Self-gravitating matter in 3D: 11 fermions (9 up, 2 down)

In the 3D continuum, with ħ = G = m = 1, 11 fermions (9 up, 2 down) have H = Σ pᵢ²/2 − Σ 1/rᵢⱼ, with 55 pairs. Bound the lowest energy E at zero total momentum.

Final and intermediate bounds are rounded outwards (lower ones down, upper ones up). Gaps come from the printed bounds.

1. Pairs. Since Σ pᵢ² = Σ (pᵢ − pⱼ)²/11, H is 2/11 of a sum over pairs of −∇² − 11/(2r), whose lowest even and odd levels are −121/16 and −121/64. Ignoring the Pauli principle, E ≥ −10·(121/16) = −605/8 ≥ −75.63.
The swaps of internal states sum to at least the total content (column − row) of the Young diagram with rows 9, 2, which is 36 − 1 = 35. So on average at least 45 pairs are odd in space, and E ≥ −(2/11)(10·(121/16) + 45·(121/64)) = −935/32 ≥ −29.22.

2. Each particle as a nucleus. Following Lévy-Leblond, H = Σᵢ Σⱼ (pⱼ²/20 − 1/(2rᵢⱼ)) over j ≠ i. For each i the other 10 are independent fermions with levels −5/(4n²), where n = 1, 2, 3, … has 1, 4, 9, … orbitals.
For nine choices of i they fill the shells as 2, 5, 3, and Σ 1/n² = 2 + 5/4 + 3/9 = 43/12.
For two choices of i they fill the shells as 2, 4, 4, and Σ 1/n² = 2 + 4/4 + 4/9 = 31/9.
So E ≥ −(5/4)·(9·(43/12) + 2·(31/9)) = −7045/144 ≥ −48.93.

3. A determinant. Fill the unit oscillator's orbitals, labelled by Cartesian quanta: (0,0,0) (1,0,0) (0,1,0) (0,0,1) (2,0,0) (1,1,0) (1,0,1) (0,2,0) (0,0,2) for spin up; (0,0,0) (1,0,0) for spin down. The pair distribution follows from the form factors ⟨a|e^(ik·r)|b⟩, quoted without e^(−x/2), where x = k²/2. Each mode contributes the Laguerre polynomial Lₙ(y) on the diagonal, and the squared modulus (m!/n!)y^(n−m)[Lₘ^(n−m)(y)]² between m < n quanta, with y half the square of that component of k.
Averaged over directions, the square of the diagonal form factors' sum is 121 − 308x/3 + 95x²/3 − 86x³/21 + 27x⁴/140.
Exchange removes the sum of all squared moduli, 9 + 59x²/15 − 5x³/7 + 27x⁴/140 (spin up) and 2 + x²/5 (spin down).
Halving the rest, Σ⟨e^(ik·rᵢⱼ)⟩ = (55 − 154x/3 + 413x²/30 − 71x³/42)e^(−x). By Fourier transformation, xʲe^(−x) adds to ⟨rˢ⟩ the Gaussian's value times (−s/2)(1 − s/2)…(j − 1 − s/2).
In Σ⟨1/rᵢⱼ⟩ the powers of x count as 1, 1/2, 3/4, 15/8 times √(2/π), which gives (55 − 77/3 + 10.325 − 355/112)·√(2/π) ≥ 29.113.
No particle can lose a quantum, so the centre of mass is in its ground state, and the relative motion has the oscillator energy 14 + 15 = 29, half of it kinetic.
The best dilation gives E ≤ −29.113²/58 ≤ −14.61. Jensen's inequality with Σ⟨rᵢⱼ²⟩ = 319 would have given only −55³/(319·58) ≤ −8.99.

Result: −29.22 ≤ E ≤ −14.61. Relative to the trial state's total binding, 14.61, the gaps are 418% (pairs), 100% (even and odd pairs) and 235% (Lévy-Leblond). As bosons in one Gaussian, the 11 would reach −(55·√(2/π))²/30 ≤ −64.19, so the Pauli principle costs at least 34.97.

Second case. With ħ = G = m = 1, 11 fermions (8 up, 3 down) have H = Σ pᵢ²/2 − Σ 1/rᵢⱼ, with 55 pairs.

1. Pairs. Since Σ pᵢ² = Σ (pᵢ − pⱼ)²/11, H is 2/11 of a sum over pairs of −∇² − 11/(2r), whose lowest even and odd levels are −121/16 and −121/64. Ignoring the Pauli principle, E ≥ −10·(121/16) = −605/8 ≥ −75.63.
The swaps of internal states sum to at least the total content (column − row) of the Young diagram with rows 8, 3, which is 28 + 0 = 28. So on average at least 83/2 pairs are odd in space, and E ≥ −(2/11)((27/2)(121/16) + (83/2)(121/64)) = −2101/64 ≥ −32.83.

2. Each particle as a nucleus. Following Lévy-Leblond, H = Σᵢ Σⱼ (pⱼ²/20 − 1/(2rᵢⱼ)) over j ≠ i. For each i the other 10 are independent fermions with levels −5/(4n²), where n = 1, 2, 3, … has 1, 4, 9, … orbitals.
For eight choices of i they fill the shells as 2, 6, 2, and Σ 1/n² = 2 + 6/4 + 2/9 = 67/18.
For three choices of i they fill the shells as 2, 5, 3, and Σ 1/n² = 2 + 5/4 + 3/9 = 43/12.
So E ≥ −(5/4)·(8·(67/18) + 3·(43/12)) = −7295/144 ≥ −50.66.

3. A determinant. Fill the unit oscillator's orbitals, labelled by Cartesian quanta: (0,0,0) (1,0,0) (0,1,0) (0,0,1) (2,0,0) (1,1,0) (0,2,0) (0,0,2) for spin up; (0,0,0) (1,0,0) (0,1,0) for spin down.
Averaged over directions, the square of the diagonal form factors' sum is 121 − 286x/3 + 27.2x² − 113x³/35 + 179x⁴/1260.
Exchange removes the sum of all squared moduli, 8 + 3x² − 7x³/15 + 179x⁴/1260 (spin up) and 3 + 8x²/15 (spin down).
Halving the rest, Σ⟨e^(ik·rᵢⱼ)⟩ = (55 − 143x/3 + 71x²/6 − 29x³/21)e^(−x).
In Σ⟨1/rᵢⱼ⟩ the powers of x count as 1, 1/2, 3/4, 15/8 times √(2/π), which gives (55 − 143/6 + 71/8 − 145/56)·√(2/π) ≥ 29.882.
No particle can lose a quantum, so the centre of mass is in its ground state, and the relative motion has the oscillator energy 13 + 15 = 28, half of it kinetic.
The best dilation gives E ≤ −29.882²/56 ≤ −15.94. Jensen's inequality with Σ⟨rᵢⱼ²⟩ = 308 would have given only −55³/(308·56) ≤ −9.64.

Result: −32.83 ≤ E ≤ −15.94. Relative to the trial state's total binding, 15.94, the gaps are 374% (pairs), 106% (even and odd pairs) and 218% (Lévy-Leblond). As bosons in one Gaussian, the 11 would reach −(55·√(2/π))²/30 ≤ −64.19, so the Pauli principle costs at least 31.36.

Third case. With ħ = G = m = 1, 11 fermions (7 up, 4 down) have H = Σ pᵢ²/2 − Σ 1/rᵢⱼ, with 55 pairs.

1. Pairs. Since Σ pᵢ² = Σ (pᵢ − pⱼ)²/11, H is 2/11 of a sum over pairs of −∇² − 11/(2r), whose lowest even and odd levels are −121/16 and −121/64. Ignoring the Pauli principle, E ≥ −10·(121/16) = −605/8 ≥ −75.63.
The swaps of internal states sum to at least the total content (column − row) of the Young diagram with rows 7, 4, which is 21 + 2 = 23. So on average at least 39 pairs are odd in space, and E ≥ −(2/11)(16·(121/16) + 39·(121/64)) = −1133/32 ≥ −35.41.

2. Each particle as a nucleus. Following Lévy-Leblond, H = Σᵢ Σⱼ (pⱼ²/20 − 1/(2rᵢⱼ)) over j ≠ i. For each i the other 10 are independent fermions with levels −5/(4n²), where n = 1, 2, 3, … has 1, 4, 9, … orbitals.
For seven choices of i they fill the shells as 2, 7, 1, and Σ 1/n² = 2 + 7/4 + 1/9 = 139/36.
For four choices of i they fill the shells as 2, 6, 2, and Σ 1/n² = 2 + 6/4 + 2/9 = 67/18.
So E ≥ −(5/4)·(7·(139/36) + 4·(67/18)) = −2515/48 ≥ −52.40.

3. A determinant. Fill the unit oscillator's orbitals, labelled by Cartesian quanta: (0,0,0) (1,0,0) (0,1,0) (0,0,1) (2,0,0) (0,2,0) (0,0,2) for spin up; (0,0,0) (1,0,0) (0,1,0) (0,0,1) for spin down.
Averaged over directions, the square of the diagonal form factors' sum is 121 − 88x + 22.6x² − 2.4x³ + 41x⁴/420.
Exchange removes the sum of all squared moduli, 7 + 2.2x² − 9x³/35 + 41x⁴/420 (spin up) and 4 + x² (spin down).
Halving the rest, Σ⟨e^(ik·rᵢⱼ)⟩ = (55 − 44x + 9.7x² − 15x³/14)e^(−x).
In Σ⟨1/rᵢⱼ⟩ the powers of x count as 1, 1/2, 3/4, 15/8 times √(2/π), which gives (55 − 22 + 7.275 − 225/112)·√(2/π) ≥ 30.531.
No particle can lose a quantum, so the centre of mass is in its ground state, and the relative motion has the oscillator energy 12 + 15 = 27, half of it kinetic.
The best dilation gives E ≤ −30.531²/54 ≤ −17.26. Jensen's inequality with Σ⟨rᵢⱼ²⟩ = 297 would have given only −55³/(297·54) ≤ −10.37.

Result: −35.41 ≤ E ≤ −17.26. Relative to the trial state's total binding, 17.26, the gaps are 338% (pairs), 105% (even and odd pairs) and 204% (Lévy-Leblond). As bosons in one Gaussian, the 11 would reach −(55·√(2/π))²/30 ≤ −64.19, so the Pauli principle costs at least 28.78.